The saturation field of the extended Hubbard model of polyacene

An infinite chain of C4H2 units is modelled by one π orbital on each of the sites A, B, C, D (carbon). Each cell's bonds, with the far end's cell offset in brackets, are of two types:
  α: A–B, C–D, B–A(1), D–C(1), with t = 2.4
  β: A–C, with t = 2.2
Coordination numbers are 3 for A and C, and 2 for B and D.

  H = Σ_bonds [−t T_ij + V q_i q_j] + Σ_sites (U/2) q_i²,

with T_ij = Σ_σ (c†_iσ c_jσ + h.c.) and q_i = n_i − 1. Here V = 1.5 and U = 6. Energies are in eV. There is n = 1 electron per site. A field adds −ω times the total Sᶻ. What is the least ω = ω_c at which the state with all spins up is a ground state?

Bounds are rounded outwards (lower ones down, upper ones up), and Lanczos's values of Δ up. Percentages come from the printed bounds.

A lower bound on ω_c. The polarized state cannot hop, and is an eigenstate of H with energy 0 per site. If one flipped spin changes H by Δ, a dilute gas of them wins for ω < −Δ. Apply 3 S⁻_A − 2 S⁻_B − 3 S⁻_C + 2 S⁻_D, summed over the cells R with phase exp(ikR) at k = 0. Lanczos's recursion from this state has the diagonal elements 0, 4.5, ≈6.0000, ≈5.9883, ≈5.9633 and squared couplings 18756/325, ≈35.674, ≈50.386, ≈30.308. Numbers marked ≈ are rounded from exact fractions, which the later steps use. Two vectors give Δ = 2.25 − √(5.0625 + 18756/325) ≤ −5.6729, and further ones −6.7894, −7.2452 and −7.3711.
A larger basis has every configuration, up to translation, that H reaches in a few steps from a flip within one site. With 160 of them, the lowest Δ is about −7.432 at k = 0, −7.364 at π/6, −7.163 at π/3, −6.842 at π/2, −6.425 at 2π/3, −5.982 at 5π/6 and −5.741 at π. At k = 0 the proved bounds are:
steps | configurations | ω_c is at least
1 | 14 | 5.6729
2 | 30 | 6.7931
3 | 48 | 7.2684
4 | 64 | 7.3769
6 | 96 | 7.4256
9 | 144 | 7.4317
12 | 192 | 7.4320
The flip can also fall apart. A hole at k = 0 changes H by at most −3.0244, and a distant down electron at k = 0 by at most −3.0244, so ω_c ≥ 6.0488, which is no better.

An upper bound. Spread the terms of one cell of H − ωSᶻ over equivalent places in a cluster operator h, or in several (I, II, …). The whole is then a positive sum of symmetric copies of these, so if all spins up is lowest in each, it is an exact ground state. The table has the least ω for which this was proved, with each type of term's total shared equally and with the shares optimized. In equal sharing, each of several clusters counts once for every symmetric copy that it has per cell. The equivalent sites are A ~ C and B ~ D. Sites are named by position, so B1 is site B of cell 1.
row | sites | bonds | equal weights | optimized | excess over 7.432 | seconds
(a) | A0 B0; A0 C0 | 1α; 1β | 12.472 | 10.931 | 47% | 0.1
(b) | A0 B0 C0 | 1α 1β | 13.054 | 9.592 | 29% | 0.1
(c) | A0 B0 C0 D0 | 2α 1β | 9.452 | 9.452 | 27% | <0.1
(d) | B0 A1 B1 C1 | 2α 1β | 12.104 | 8.943 | 20% | 0.1
(e) | A0 B0 C0 D0 A1 | 3α 1β | 9.953 | 8.593 | 16% | 0.4
(f) | A0 B0 A1 B1 C1 | 3α 1β | 11.204 | 8.447 | 14% | 0.8
(g) | A0 B0 C0 D0 A1 C1 | 4α 2β | 8.406 | 8.406 | 13% | 0.6
(h) | A0 B0 A1 B1 C1 A2 | 4α 1β | 11.323 | 8.190 | 10% | 0.8
(i) | A0 B0 C0 D0 A1 B1 C1 | 5α 2β | 9.040 | 8.113 | 9.2% | 5
(j) | A0 B0 D0 A1 B1 C1 D1 | 5α 1β | 10.320 | 8.146 | 9.6% | 4

Row (a), with sites numbered from 1 as listed, has bonds α 12 in I and β 12 in II. At ω = 10.94, take
  h on I = −9.6 T_12 + 2.3 q_1² + 6 q_2² + 6 q_1 q_2 − 15.003 Sᶻ_1 − 21.88 Sᶻ_2.
  h on II = −2.2 T_12 + 3.7(q_1² + q_2²)/2 + 1.5 q_1 q_2 − 6.877(Sᶻ_1 + Sᶻ_2)/2.
All spins up has −18.4415 and −3.4385. With Sᶻ lower by ½, 1, 3/2, … the lowest levels exceed that by about 3.13, 0.01, 22.21, 36.88 on I; 1.37, 0.003, 4.81, 6.88 on II. So ω_c ≤ 10.94. The table's 10.931 has a separate certificate, not shown, with less rounded coefficients.

Row (b) has bonds α 12, β 13. At ω = 9.6, take
  h = −9.6 T_12 − 2.2 T_13 + 6.871 q_1² − 0.871 q_3² + 6 q_2² + 6 q_1 q_2 + 1.5 q_1 q_3 − 16.393 Sᶻ_1 − 2.807 Sᶻ_3 − 19.2 Sᶻ_2.
All spins up has −19.2. The levels exceed that by about 0.004, 0.01, 1.63, 4.23, 26.06, 38.40. So ω_c ≤ 9.6. The table's 9.592 has a separate certificate.

Row (g) has bonds α 12 25 34 46, β 13 56. At ω = 8.41, take
  h = −9.6(T_12 + T_25 + T_34 + T_46)/4 − 2.2(T_13 + T_56)/2 + 6(q_1² + q_3² + q_5² + q_6²)/4 + 6(q_2² + q_4²)/2 + 6(q_1 q_2 + q_2 q_5 + q_3 q_4 + q_4 q_6)/4 + 1.5(q_1 q_3 + q_5 q_6)/2 − 16.82(Sᶻ_1 + Sᶻ_3 + Sᶻ_5 + Sᶻ_6)/4 − 16.82(Sᶻ_2 + Sᶻ_4)/2.
All spins up has −16.82. The levels exceed that by about 0.72, 0.003, 1.63, 1.58, 3.35, 3.87, 7.17, 9.35, 16.82, 21.35, 28.78, 33.64. So ω_c ≤ 8.41. The table's 8.406 has a separate certificate.

Row (h) has bonds α 12 23 34 46, β 35. At ω = 8.19, take
  h = −4.272(T_12 + T_46)/2 − 5.328(T_23 + T_34)/2 − 2.2 T_35 + 0.186(q_1² + q_6²)/2 + 5.024 q_3² + 0.79 q_5² + 6(q_2² + q_4²)/2 − 0.613(q_1 q_2 + q_4 q_6)/2 + 6.613(q_2 q_3 + q_3 q_4)/2 + 1.5 q_3 q_5 − 4.676(Sᶻ_1 + Sᶻ_6)/2 − 8.769 Sᶻ_3 − 2.935 Sᶻ_5 − 16.38(Sᶻ_2 + Sᶻ_4)/2.
All spins up has −16.38. The levels exceed that by about 0.29, 0.00008, 0.46, 0.80, 1.77, 2.33, 5.98, 8.44, 14.19, 18.12, 27.57, 32.76. So ω_c ≤ 8.19.

Row (i) is best, and equal weights reach only 8.406. Result: 7.432 ≤ ω_c ≤ 8.113 eV. So no larger complex can lie more than 0.681 per flip below the best of the trial states. The upper bound comes from row (i), by a separate certificate that is not shown.